Weighted clusters for the spin-1/2 XY model on the J₁–J₂–J₃ square lattice, J = (−1, −0.3, −0.6), Δ = 0

Spins 1/2 sit on the infinite J₁–J₂–J₃ square lattice. Its 2D cell has one site (A), and A(1,0) is A shifted by (1,0) cells. Each cell's six bonds form three symmetry classes:
class 1, J₁ = −1: A–A(1,0), A–A(0,1) (first neighbours, making a connected net)
class 2, J₂ = −0.3: A–A(1,1), A–A(1,−1) (second neighbours, making separate nets)
class 3, J₃ = −0.6: A–A(2,0), A–A(0,2) (third neighbours, making separate nets)
H = Σ J (SˣᵢSˣⱼ + SʸᵢSʸⱼ + Δ SᶻᵢSᶻⱼ) counts each bond once, with Δ = 0 and ħ = 1. Bound the ground-state energy per site, e.

Bounds are rounded outwards (lower ones down, upper ones up). Unless stated otherwise, gaps and percentages come from the printed numbers.

Let t₁, t₂, t₃ be the means of ⟨SˣSˣ + SʸSʸ⟩ over each class and z₁, z₂, z₃ those of ⟨SᶻSᶻ⟩ over each class. Then e = −2t₁ − 0.6 t₂ − 1.2 t₃. One bond splits by its total Sᶻ, with levels −0.5, 0.5, 0 in class 1; −0.15, 0.15, 0 in class 2; −0.3, 0.3, 0 in class 3. Term by term, e ≥ −2 × 0.5 − 2 × 0.15 − 2 × 0.3 = −1.9000.

Any state bounds e from above. These repeat a unit along the given cell vectors, perhaps with commuting or disjoint gates on top, so that interval arithmetic can evaluate them on the infinite lattice.
optimized unit | repeated by | e ≤
one unentangled spin | (1,0) (0,1) | −0.95 + 10⁻⁶
one spin with 6 commuting gates exp(−iθSᶻSᶻ), one a bond, in local axes | (1,0) (0,1) | −0.9838
one 16-site cluster | (4,0) (0,4) | −0.9727
one 16-site cluster joined by four 4-site gates | (4,0) (0,4) | −0.9804

For Anderson's cluster bound, spread one cell's total couplings, −2 for t₁, −0.6 for t₂, −1.2 for t₃, 0 for z₁, 0 for z₂ and 0 for z₃, over the matching terms in a cluster, to make an operator W. Averaged over its symmetry copies, ⟨W⟩ = e in the ground state, so e ≥ λ for its lowest eigenvalue λ. The weights can be tuned, and other terms added with weights that cancel over equivalent places, since neither changes that average. These are six of 50 clusters tried with tuned weights, each the best trade-off of bound and simplicity in its size range, except V, picked as a weaker contrast:
I, a triangle with three of its 18 neighbours: A, A(1,0), A(0,−1), A(1,−1), A(1,1), A(−1,−1)
II, a class-2 bond with six of its 16 neighbours: A, A(1,1), A(1,0), A(0,1), A(−1,0), A(0,−1), A(2,1), A(1,2)
III, a tetrahedron with six of its 20 neighbours: A, A(1,0), A(0,−1), A(1,−1), A(−1,−1), A(0,−2), A(−1,0), A(1,−2), A(0,1), A(2,−1)
IV, a tetrahedron with eight of its 20 neighbours: A, A(1,0), A(0,−1), A(1,−1), A(−1,0), A(0,1), A(2,0), A(1,1), A(−1,−1), A(0,−2), A(2,−1), A(1,−2)
V, a tetrahedron with eight of its 21 neighbours: A, A(2,0), A(1,1), A(1,−1), A(0,1), A(0,−1), A(2,1), A(2,−1), A(−1,0), A(3,0), A(1,2), A(1,−2)
VI, a triangle with eleven of its 18 neighbours: A, A(1,0), A(0,−1), A(1,−1), A(−1,0), A(0,1), A(1,1), A(−1,−1), A(2,0), A(0,−2), A(2,−1), A(1,−2), A(−2,0), A(0,2)

The table has certified lower bounds on e, with the number of free weights in brackets. The gap is from a row's best bound to the best trial state's energy, relative to that energy's magnitude, 0.9838.
cluster | sites | bonds by class | equal weights | tuned weights | added pair terms | added four-site terms | gap | seconds
I | 6 | 6+4+2 | −1.1664 | −1.1413 (8) | none free | −1.1410 (15) | 16% | 0.3
II | 8 | 8+8+4 | −1.1154 | −1.0982 (8) | none free | −1.0980 (27) | 12% | 0.5
III | 10 | 12+11+6 | −1.0789 | −1.0608 (26) | −1.0605 (36) | not run | 7.8% | 2
IV | 12 | 16+14+8 | −1.0596 | −1.0458 (8) | −1.0450 (10) | not run | 6.2% | 2
V | 12 | 12+12+6 | −1.0735 | −1.0654 (6) | −1.0538 (10) | not run | 7.1% | 2
VI | 14 | 18+16+10 | −1.0497 | −1.0305 (42) | −1.0273 (78)* | not run | 4.4% | 64
A * marks a search that stopped early. On VI, tuned weights close 29% of the gap from −1.0497 and added pair terms 4.9%.

Number the sites of V from 1 to 12. Each row's terms share its weight evenly.
for | terms | equal weight | mean in a ground state of that W | tuned weight
t₁ | 1–5, 1–6, 2–7, 2–8, 3–5, 3–7, 4–6, 4–8 | −4/3 | 0.276 | −1.2
t₁ | 1–9, 2–10, 3–11, 4–12 | −2/3 | 0.318 | −0.8
t₂ | 1–3, 1–4, 2–3, 2–4 | −0.2 | 0.244 | −0.5
t₂ | 5–9, 5–11, 6–9, 6–12, 7–10, 7–11, 8–10, 8–12 | −0.4 | 0.269 | −0.1
t₃ | 1–2, 3–4 | −0.4 | 0.273 | −0.6
t₃ | 5–6, 5–7, 6–8, 7–8 | −0.8 | 0.285 | −0.6
z₁ | 1–5, 1–6, 2–7, 2–8, 3–5, 3–7, 4–6, 4–8 | 0 | −0.035 | 0.3
z₁ | 1–9, 2–10, 3–11, 4–12 | 0 | −0.071 | −0.3
z₂ | 1–3, 1–4, 2–3, 2–4 | 0 | −0.013 | 0
z₂ | 5–9, 5–11, 6–9, 6–12, 7–10, 7–11, 8–10, 8–12 | 0 | −0.026 | 0
z₃ | 1–2, 3–4 | 0 | −0.041 | −0.1
z₃ | 5–6, 5–7, 6–8, 7–8 | 0 | −0.044 | 0.1
Equal weights let t₁ be 0.276 on 1–5 but 0.318 on the equivalent 1–9. Tuning gives these two terms the weights −0.15 and −0.20, and both means become 0.282 in a mixture of the tuned W's lowest states. For total Sᶻ = 0, 1, 2, 3, 4, W's lowest levels are −1.0657, −1.0499, −0.9978, −0.8900, −0.6946, and no other sector goes below the least of them. With these rounded weights, interval Cholesky factorization proves W ≥ −1.0658, so e ≥ −1.0658. The table's −1.0654 comes from a separate certificate, with the weights tuned to seven decimals.

That optimum still tells apart operators that the lattice makes equivalent. Added terms equalize the sets (a), (b) and (c) in turn, each the best of up to four tried, using three of the four further free weights.
set | added terms | mean just before its turn | weight
(a) | Sᶻ₅Sᶻ₈, Sᶻ₆Sᶻ₇ | −0.006 | 0.46
(a) | Sᶻ₉Sᶻ₁₁, Sᶻ₉Sᶻ₁₂, Sᶻ₁₀Sᶻ₁₁, Sᶻ₁₀Sᶻ₁₂ | −0.036 | −0.46
(b) | Sᶻ₁Sᶻ₇, Sᶻ₁Sᶻ₈, Sᶻ₃Sᶻ₈, Sᶻ₄Sᶻ₇, Sᶻ₂Sᶻ₅, Sᶻ₄Sᶻ₅, Sᶻ₂Sᶻ₆, Sᶻ₃Sᶻ₆ | −0.006 | 1.65
(b) | Sᶻ₁Sᶻ₁₁, Sᶻ₁Sᶻ₁₂, Sᶻ₃Sᶻ₁₀, Sᶻ₄Sᶻ₁₀, Sᶻ₃Sᶻ₉, Sᶻ₄Sᶻ₉, Sᶻ₂Sᶻ₁₁, Sᶻ₂Sᶻ₁₂ | −0.013 | −1.65
(c) | SˣSˣ + SʸSʸ on 1–7, 1–8, 2–5, 2–6, 3–6, 3–8, 4–5, 4–7 | 0.253 | 1.33
(c) | SˣSˣ + SʸSʸ on 1–11, 1–12, 2–11, 2–12, 3–9, 3–10, 4–9, 4–10 | 0.246 | −1.33
The twelve earlier weights are now −2.1, 0.1, −0.07, −0.53, −1.46, 0.26, −0.39, 0.39, 0.4, −0.4, −0.98, 0.98. With this rounding, W ≥ −1.0542, so e ≥ −1.0542, a gain of 0.0116. With unrounded weights, the three steps bring 53%, 6% and 41% of the gain. The table's −1.0538 comes from a separate certificate, with all ten free weights tuned to seven decimals.

The best lower bound is the table's entry for VI with added pair terms, whose certificate isn't printed. So −1.0273 ≤ e ≤ −0.9838, which is 0.0338 to 0.0773 below the unentangled state's −0.95. Quantum Monte Carlo on 900 sites at temperature 1/40 gives an uncertified −0.9896 ± 0.0003, 87% of the way from the lower bound to the upper.
uncertified mean | optimum of cluster VI | best trial state | difference × coefficient in e
t₁ | 0.2735 | 0.2656 | 0.0158
t₂ | 0.2636 | 0.2510 | 0.0076
t₃ | 0.2678 | 0.2518 | 0.0192
z₁ | −0.0250 | −0.0202 | 0.0000
z₂ | −0.0154 | −0.0071 | 0.0000
z₃ | −0.0194 | −0.0110 | 0.0000
The last column adds up to 0.0426, which differs from cluster VI's gap of 0.0435 as its optimum's means are only approximate.

Retuning cluster IV, without added terms, at other values of Δ gives these bounds, beside some of its uncertified means:
Δ | e ≥ | z₁ | z₂ | z₃
−0.6 | −1.1123 | −0.03 | −0.01 | −0.04
−0.4 | −1.0894 | −0.03 | −0.02 | −0.04
−0.2 | −1.0672 | −0.03 | −0.02 | −0.03
0.2 | −1.0251 | −0.03 | −0.02 | −0.03
0.4 | −1.0052 | −0.03 | −0.02 | −0.03
0.8 | −0.9677 | −0.02 | −0.02 | −0.02
Used as a trial state at another Δ, the original ground state has energy e + (−2z₁ − 0.6 z₂ − 1.2 z₃)(Δ), which can't be below that row's bound. Since e ≤ −0.9838, Δ = 0.8 gives 2z₁ + 0.6 z₂ + 1.2 z₃ ≤ (−0.9677 + 0.9838)/(−0.8) ≤ −0.020 and Δ = −0.6 gives 2z₁ + 0.6 z₂ + 1.2 z₃ ≥ (−1.1123 + 0.9838)/0.6 ≥ −0.215.